Weighted clusters for the SU(5) Heisenberg model on the centred pyrochlore lattice, J = (1, 1)

SU(5) spins, each with five colours, sit on the infinite centred pyrochlore lattice (an extra site inside every tetrahedron). Its 3D cell has six sites (A1 to A4, B1, B2), and A2(0,1,0) is A2 shifted by (0,1,0) cells. Each cell's 20 bonds form two symmetry classes:
class 1, J₁ = 1: A1–A2, A1–A2(0,1,0), A1–A3, A1–A3(1,0,0), A1–A4, A1–A4(0,0,−1), A2–A3, A2–A3(1,−1,0), A2–A4, A2–A4(0,−1,−1), A3–A4, A3–A4(−1,0,−1) (making a connected net)
class 2, J₂ = 1: A1–B1, A1–B2, A2–B1(0,−1,0), A2–B2, A3–B1(−1,0,0), A3–B2, A4–B1(0,0,1), A4–B2 (spokes, making a connected net)
H = Σ J Pᵢⱼ counts each bond once. Pᵢⱼ swaps two sites' colours. Bound the ground-state energy per site, e.

Bounds are rounded outwards (lower ones down, upper ones up). Gaps and percentages come from the printed numbers.

Let p₁, p₂ be the means of ⟨P⟩ over each class. Then e = 2p₁ + (4/3)p₂. The contents of Young diagrams with at most five rows show p₂ ≥ −1 on a bond and 6p₁ + 2p₂ ≥ −4 on an eight-arm star. Multiplying by 2/3 and 1/3 and summing gives e ≥ −2.0000.

Any state bounds e from above. These repeat a unit along the given cell vectors, perhaps with commuting or disjoint gates on top, so that interval arithmetic can evaluate them on the infinite lattice.
optimized unit | repeated by | e ≤
six unentangled spins | (1,0,0) (0,1,0) (0,0,1) | 10⁻⁶
two 6-site clusters | (1,0,0) (1,−1,1) (0,1,1) | −1.3755
two 6-site clusters joined by four 2-site gates | (1,0,0) (1,−1,1) (0,1,1) | −1.4009

For Anderson's cluster bound, spread one cell's total couplings, 12 for p₁ and 8 for p₂, over the matching terms in a cluster, to make an operator W. Averaged over its symmetry copies, ⟨W⟩ = 6e in the ground state, so e ≥ λ/6 for its lowest eigenvalue λ. The weights can be tuned, and other terms added with weights that cancel over equivalent places, since neither changes that average. These are four of 27 clusters tried with tuned weights, each the best trade-off of bound and simplicity in its size range, except III, picked as a weaker contrast:
I, a class-1 bond with one of its eleven neighbours: A1, A2, B1(0,−1,0)
II, A1 with six of its eight neighbours: A1, B1, A2(0,1,0), A3(1,0,0), A4(0,0,−1), B2, A2
III, B1 with three of its four neighbours and three further sites: B1, A2(0,1,0), A3(1,0,0), A4(0,0,−1), A1(1,0,0), A1(0,1,0), A1(0,0,−1)
IV, A1 with its eight neighbours: A1, B1, B2, A2, A3, A4, A2(0,1,0), A3(1,0,0), A4(0,0,−1)

The table has certified lower bounds on e, with the number of free weights in brackets. The gap is from a row's best bound to the best trial state's energy, relative to 2.0676, that state's depth below the infinite-temperature energy 2/3.
cluster | sites | bonds by class | equal weights | tuned weights | added pair terms | added three-site terms | gap | seconds
I | 3 | 1+1 | −3.3334 | none free | none free | not run | 93% | <0.1
II | 7 | 7+6 | −2.8194 | −2.1997 (8) | −2.1968 (10) | −2.1962 (23) | 38% | 0.5
III | 7 | 6+3 | −2.8131 | −2.7558 (1) | none free | none free | 66% | 0.3
IV | 9 | 12+8 | −2.6667 | −1.8368 (2) | none free | not run | 21% | 0.7
On IV, tuned weights close 66% of the gap from −2.6667 and added pair terms none.

Number the sites of IV from 1 to 9. Each row's terms share its weight evenly.
for | terms | equal weight | mean in a ground state of that W | tuned weight
p₁ | 1–4, 1–5, 1–6, 1–7, 1–8, 1–9 | 6 | −0.500 | 12.27
p₁ | 4–5, 4–6, 5–6, 7–8, 7–9, 8–9 | 6 | −1.000 | −0.27
p₂ | 1–2, 1–3 | 2 | −0.500 | 5.89
p₂ | 2–7, 2–8, 2–9, 3–4, 3–5, 3–6 | 6 | −1.000 | 2.11
Equal weights let p₁ be −1.000 on 4–5 but −0.500 on the equivalent 1–4. Tuning gives these two terms the weights −0.045 and 2.0, and both means become −0.410 in a mixture of the tuned W's lowest states. For the Young diagrams [5,1,1,1,1], [4,2,1,1,1], [2,2,2,2,1], [3,3,1,1,1], [3,2,2,1,1], W's lowest levels are −11.0235, −11.0218, −11.0188, −11.0008, −10.8879, and no other sector goes below the least of them. With these rounded weights, interval Cholesky factorization proves W ≥ −11.0235, so e ≥ −1.8373. The table's −1.8368 comes from a separate certificate, with the weights tuned to seven decimals.

The best lower bound is the table's entry for IV with tuned weights, whose certificate isn't printed. So −1.8368 ≤ e ≤ −1.4009, which is 1.4009 to 1.8368 below the unentangled state's 0.
uncertified mean | optimum of cluster IV | best trial state | difference × coefficient in e
p₁ | −0.4099 | −0.3768 | 0.0662
p₂ | −0.7627 | −0.4855 | 0.3696
The last column adds up to 0.4358, which differs from cluster IV's gap of 0.4359 owing to rounding.

Retuning cluster II, without added terms, at other values of J₂ gives these bounds, beside its uncertified means:
J₂ | e ≥ | p₁ | p₂
0.25 | −1.9382 | −1.00 | 0.16
0.5 | −1.9123 | −0.94 | −0.04
0.75 | −1.9808 | −0.79 | −0.40
1.25 | −2.4710 | −0.56 | −0.82
1.5 | −2.7434 | −0.55 | −0.82
2 | −3.2886 | −0.55 | −0.82
Used as a trial state at another J₂, the original ground state has energy e + ((4/3)p₂)(J₂ − 1), which can't be below that row's bound. Since e ≤ −1.4009, J₂ = 0.25 gives p₂ ≤ (−1.9382 + 1.4009)/(−1) ≤ 0.538.